⁵⁵Co in the f7/2–p3/2 shell model with a contact force, spin 5/2

⁵⁵Co is modelled as seven protons and eight neutrons outside an inert ⁴⁰Ca core, in the finite basis of the orbits 0f7/2 and 1p3/2 at ε = 0 and 2.1 MeV. They interact only through the contact force −C b³ δ(r₁ − r₂), for oscillator orbitals of length b, with C = 80 MeV. Bound E, the lowest of the 2,995 levels with spin I = 5/2.

Bounds are rounded outwards (lower ones down, upper ones up). Gaps come from the printed numbers, and each set of other percentages is rounded to sum to 100%, counting any unlisted rest.

Diagonal elements of the interaction V, in MeV:
f7/2–f7/2, J = 0…7: −3.89, −2.04, −0.93, −0.96, −0.45, −0.91, −0.23, −1.59
f7/2–p3/2, J = 2…5: −0.75, −0.83, −0.07, −1.46 (T = 0) and −1.13, 0, −0.35, 0 (T = 1)
p3/2–p3/2, J = 0…3: −2.88, −1.73, −0.58, −1.73
Between J = 0 pairs in f7/2, p3/2, V ≈ [−3.89, −1.55; −1.55, −2.88].

Average over all determinants of protons (f7/2)⁷, neutrons (f7/2)⁸. Pair counts times means of the unrounded V, isospin 0 then 1, are 31.5·(−1.297) + 73.5·(−0.556) for f7/2–f7/2. With Σε = 0, this centroid, taken without regard to spin, is −81.72.

H is the sum over 105 pairs of V + (ε₁ + ε₂)/14, whose lowest eigenvalues, with their (J, T), are at least −4.918 (0, 1), −2.643 (1, 0), −1.934 (3, 0) and −1.800 (5, 0). So E ≥ 105·(−4.918) ≥ −516.39. By Sasaki's bound one pair state holds at most (15 − 1)/2 = 7 pairs, so filling the multiplets gives E ≥ 21·(−4.918) + 21·(−2.643) + 49·(−1.934) + 14·(−1.800) ≥ −278.75.

Minimizing ⟨H⟩ over two-body density matrices that obey necessary conditions gives a lower bound. Coupled to good angular momentum, the matrix has 30 entries, with ⟨I²⟩ = 35/4 (which fixes the spin only on average) and ⟨T²⟩ ≥ 3/4. D, Q and G require ⟨O†O⟩ ≥ 0 for O = aa, a†a† and a†a, and T1 and T2 require ⟨O†O + OO†⟩ ≥ 0 for a†a†a† and a†a†a, in blocks labelled by the rank and isospin of O. Where a row's optimum clearly violates a block not yet imposed, one is named.
conditions | blocks, largest size | E ≥ | gap | violated eigenvalue | time
D | 12, 3 | −349.18 | 5393% | G(1, 0): −13 | 20 ms
DQ | 24, 3 | −168.37 | 1791% | G(1, 0): −3.5 | 30 ms
DG | 28, 4 | −92.06 | 271% | Q(3, 0): −0.21 | 40 ms
DQG | 40, 4 | −89.54 | 221% | T2(3/2, 1/2): −0.20 | 50 ms
+T1 | 58, 12 | −88.83 | 207% | T2(1/2, 1/2): −0.13 | 0.1 s
+T2 | 79, 34 | −86.19 | 154% | – | 0.4 s
From above, diagonalization (27,709 states, 15 s) gives −78.46. So −86.19 ≤ E ≤ −78.46 MeV, with the lower bound from the +T2 row, whose own certificate isn't printed. Gaps to that upper bound are shares of 5.02 MeV, the depth of V's lowest eigenvalue.

In the trial state, the DQG certificate's squares make up its gap of 11.08 MeV (G 79%, Q 21%). Of its 16 G blocks, these matter most. Listed, from unrounded values, are the lowest eigenvalue at the DQ optimum, the MeV lost if the block is dropped, its squares' value in the trial state, and the main transitions in its leading square.
block | eigenvalue | loss | value | transitions
(3, 0) | −3.50 | 4.1 | 1.38 | 62% f7/2→f7/2, 30% p3/2→f7/2, 5% p3/2→p3/2
(2, 0) | −1.61 | 3.2 | 2.34 | 75% p3/2→f7/2, 21% f7/2→p3/2
(1, 1) | −1.18 | 1.3 | 1.02 | 52% p3/2→p3/2, 48% f7/2→f7/2
(5, 0) | −1.61 | 0.93 | 0.97 | 80% f7/2→f7/2, 18% p3/2→f7/2
(1, 0) | −3.50 | 0.77 | 0.89 | 99% p3/2→p3/2
(3, 1) | −0.83 | 0.62 | 1.55 | 56% f7/2→f7/2, 27% p3/2→p3/2, 16% p3/2→f7/2
(4, 0) | −1.61 | 0.49 | 0.37 | 88% p3/2→f7/2, 11% f7/2→p3/2
(2, 1) | −0.27 | 0.078 | 0.22 | 49% p3/2→f7/2, 32% f7/2→f7/2, 17% p3/2→p3/2

The orbits' occupations (uncertified), and the number of pairs in the fullest J = 0 isotriplet:
optimum | f7/2 | p3/2 | pairs
DQ | 11.00 | 4.00 | 24.52
DQG | 13.04 | 1.96 | 3.84
+T1 | 12.75 | 2.25 | 4.04
+T2 | 14.17 | 0.83 | 3.21
diagonalization | 13.28 | 1.72 | 2.38

With ⟨H⟩ ≤ −78.46 added, the last rung proves that the lowest state has, on average, 9.60 to 14.94 nucleons in f7/2 and 0.06 to 5.40 in p3/2. So f7/2 holds at least 0.06 fewer than the 15 of simple filling.